Casimir inequalities for a spin-(½, ½, 3/2, 1) Heisenberg strip with four sites, one pentagon and one pendant spin per cell

Each cell n ∈ ℤ has spins aₙ, bₙ, cₙ and dₙ of lengths ½, ½, 3/2 and 1 (ħ = 1), and

H = Σₙ [aₙ·bₙ + aₙ·cₙ + cₙ·bₙ₊₁ + bₙ·aₙ₊₁ + cₙ·dₙ].

Bound the ground-state energy per cell, e, in exact rationals by adding angular momenta.

Bounds and percentage ranges are rounded outwards (lower ends down, upper ends up), but a fraction's decimal after ≈ is rounded to the nearest. The gap and percentages come from the printed bounds.

Averaged over n, let x = ⟨aₙ·bₙ⟩, y = ⟨aₙ·cₙ + cₙ·bₙ₊₁⟩/2, z = ⟨bₙ·aₙ₊₁⟩ and u = ⟨cₙ·dₙ⟩, so that e = x + 2y + z + u. A block here is two groups of spins, with one coupling inside each and one between them. The pairs in a group of total length A add up to [A(A + 1) − Σs(s + 1)]/2, and groups of lengths A ≥ B have a scalar product in [−B(A + 1), AB]. A block's lowest level, averaged over its images under the lattice's symmetries, is a linear inequality on the means, and a linear program combines these.

Single bonds give x ≥ −3/4, y ≥ −5/4, z ≥ −3/4 and u ≥ −5/2, so e ≥ −3/4 − 5/2 − 3/4 − 5/2 = −13/2 = −6.5.

Blocks of three spins:
- a₁·(b₁ + c₁) ≥ −½×(2 + 1), so x + y ≥ −3/2 (the last optimum had −2).
- a₂·(b₁ + c₂) ≥ −½×(2 + 1), so y + z ≥ −3/2 (was −2).
Then e = (x + y) + (y + z) + u ≥ −3/2 − 3/2 − 5/2 = −11/2 = −5.5. An optimal point is x = −1/4, y = −5/4, z = −1/4, u = −5/2.

Blocks of four spins:
- a₂·(b₁ + b₂ + c₂) ≥ −½×(5/2 + 1), so x + y + z ≥ −7/4.
- c₁·(a₁ + d₁ + b₂) ≥ −3/2×(2 + 1), so 2y + u ≥ −9/2 (was −5).
Then e = (x + y + z) + (1/2)(2y + u) + (1/2)u ≥ −7/4 − 9/4 − 5/4 = −21/4 = −5.25. An optimal point is x = −1/4, y = −1, z = −1/2, u = −5/2. Such blocks of five or six gain nothing in x, y, z and u alone.

Bring in the uncoupled p = ⟨bₙ·cₙ + cₙ·aₙ₊₁⟩/2, q = ⟨aₙ·aₙ₊₁ + bₙ·bₙ₊₁⟩/2 and r = ⟨bₙ·cₙ₊₁ + cₙ·aₙ₊₂⟩/2, which must cancel in the end:
- With b₁ + b₂ + c₂ of length ½, 3/2 or 5/2, 5 a₂·(b₁ + b₂ + c₂) + b₁·b₂ + b₁·c₂ + b₂·c₂ is at least −15/4 − 9/4 = −6, −25/4 − 3/4 = −7 or −35/4 + 7/4 = −7, so 5x + 5y + 5z + p + q + r ≥ −7.
- With b₁ + c₁ of length 1 or 2, 4 a₁·(b₁ + c₁) + b₁·c₁ is at least −4 − 5/4 = −21/4 or −6 + 3/4 = −21/4, so 4x + 4y + p ≥ −21/4.
- With b₁ + a₂ of length 0 or 1, −2 c₁·(b₁ + a₂) + 3 b₁·a₂ is at least 0 − 9/4 = −9/4 or −3 + 3/4 = −9/4, so 3z − 4p ≥ −9/4.
- With b₂ + c₂ of length 1 or 2, −4 b₁·(b₂ + c₂) + b₂·c₂ is at least −2 − 5/4 = −13/4 or −4 + 3/4 = −13/4, so p − 4q − 4r ≥ −13/4.
Then e = (13/80)(5x + 5y + 5z + p + q + r) + (3/64)(4x + 4y + p) + (1/2)(2y + u) + (1/16)(3z − 4p) + (1/2)u + (13/320)(p − 4q − 4r) ≥ −91/80 − 63/256 − 9/4 − 9/64 − 5/4 − 169/1280 = −165/32 ≈ −5.1563. An optimal point is x = −13/32, y = −1, z = −1/4, u = −5/2, p = 3/8, q = 5/32, r = 3/4.

All two-group blocks of up to six among seven consecutive spins (ordered a₁, b₁, c₁, d₁, a₂, …), with 16 unknowns, give e ≥ −219/43 ≈ −5.0930 from 13 inequalities, a separate certificate that is not printed. The uncoupled p, q and r were picked with hindsight, by trying subsets of the means in this program's certificate.

From above, take products of blocks in which two groups at full length are coupled to their least total spin. The projection theorem gives the moments, and a bond between blocks has their product. Periods of 1 and 2 cells were searched.
- Single spins, repeated every two cells: point a₁, d₁, b₂, c₂ up and b₁, c₁, a₂, d₂ down. Then x = −1/4, y = −3/4, z = 1/4 and u = −3/2, so e ≤ −3.
- Pairs, repeated every two cells: couple c₁ with d₁ to total spin ½, pointing down, so that ⟨c₁·d₁⟩ = −5/2, ⟨cᶻ₁⟩ = −5/6 and ⟨dᶻ₁⟩ = 1/3; likewise c₂ with d₂, pointing up; couple a₂ with b₂ to a singlet, so that ⟨a₂·b₂⟩ = −3/4; point a₁ up and b₁ down. Then x = (−1/4 − 3/4)/2 = −1/2, y = (−2×5/12 + 2×0)/4 = −5/24, z = 0 and u = −5/2, so e ≤ −41/12 ≈ −3.4167.
- Up to five spins, repeated every two cells: couple a₁ + d₁ + b₂ (spin 2) with c₁ to total spin ½, pointing up, so that, for example, ⟨c₁·d₁⟩ = −9/4, ⟨a₁·c₁⟩ = −9/8, ⟨dᶻ₁⟩ = 1/2, ⟨aᶻ₁⟩ = 1/4 and ⟨cᶻ₁⟩ = −1/2; likewise a₂ + d₂ + b₃ with c₂, pointing down. Then x = −1/16, y = −9/8, z = 1/16 and u = −9/4, so e ≤ −9/2 = −4.5.

Numerically, locally translation-invariant density matrices on 8 spins certify e ≥ −4.915 (0.9 s for the best cluster tried), and a matrix-product state of bond dimension 32 certifies e ≤ −4.741 (2 s). The gap between the rational bounds −219/43 (from all two-group blocks) and −9/2 is 0.593, about 13% of |e| ≈ 4.741. By the numerical bounds, the rational lower bound's own error is 30 to 60% of that gap.

The matrix-product state has x = −0.123, y = −1.022, z = −0.233, u = −2.340, p = 0.132, q = −0.018 and r = 0.332 (uncertified). Its excess over −165/32, which includes its own error, is the sum of each inequality's slack times its multiplier:

inequality | slack | multiplier | product
5x + 5y + 5z + p + q + r ≥ −7 | 0.556 | 13/80 | 0.090
4x + 4y + p ≥ −21/4 | 0.802 | 3/64 | 0.038
2y + u ≥ −9/2 | 0.116 | 1/2 | 0.058
3z − 4p ≥ −9/4 | 1.023 | 1/16 | 0.064
u ≥ −5/2 | 0.160 | 1/2 | 0.080
p − 4q − 4r ≥ −13/4 | 2.126 | 13/320 | 0.086

These products, from the rounded means, add up to 0.416.

With coupling J on the u bonds, e = x + 2y + z + Ju. Leaving out the uncoupled pairs, the inequalities above give:

J | optimal x, y, z, u | e ≥
0 to 1/2 | −1/4, −5/4, −1/4, −2 | −3 − 2J
1/2 to 4 | −1/4, −1, −1/2, −5/2 | −11/4 − (5/2)J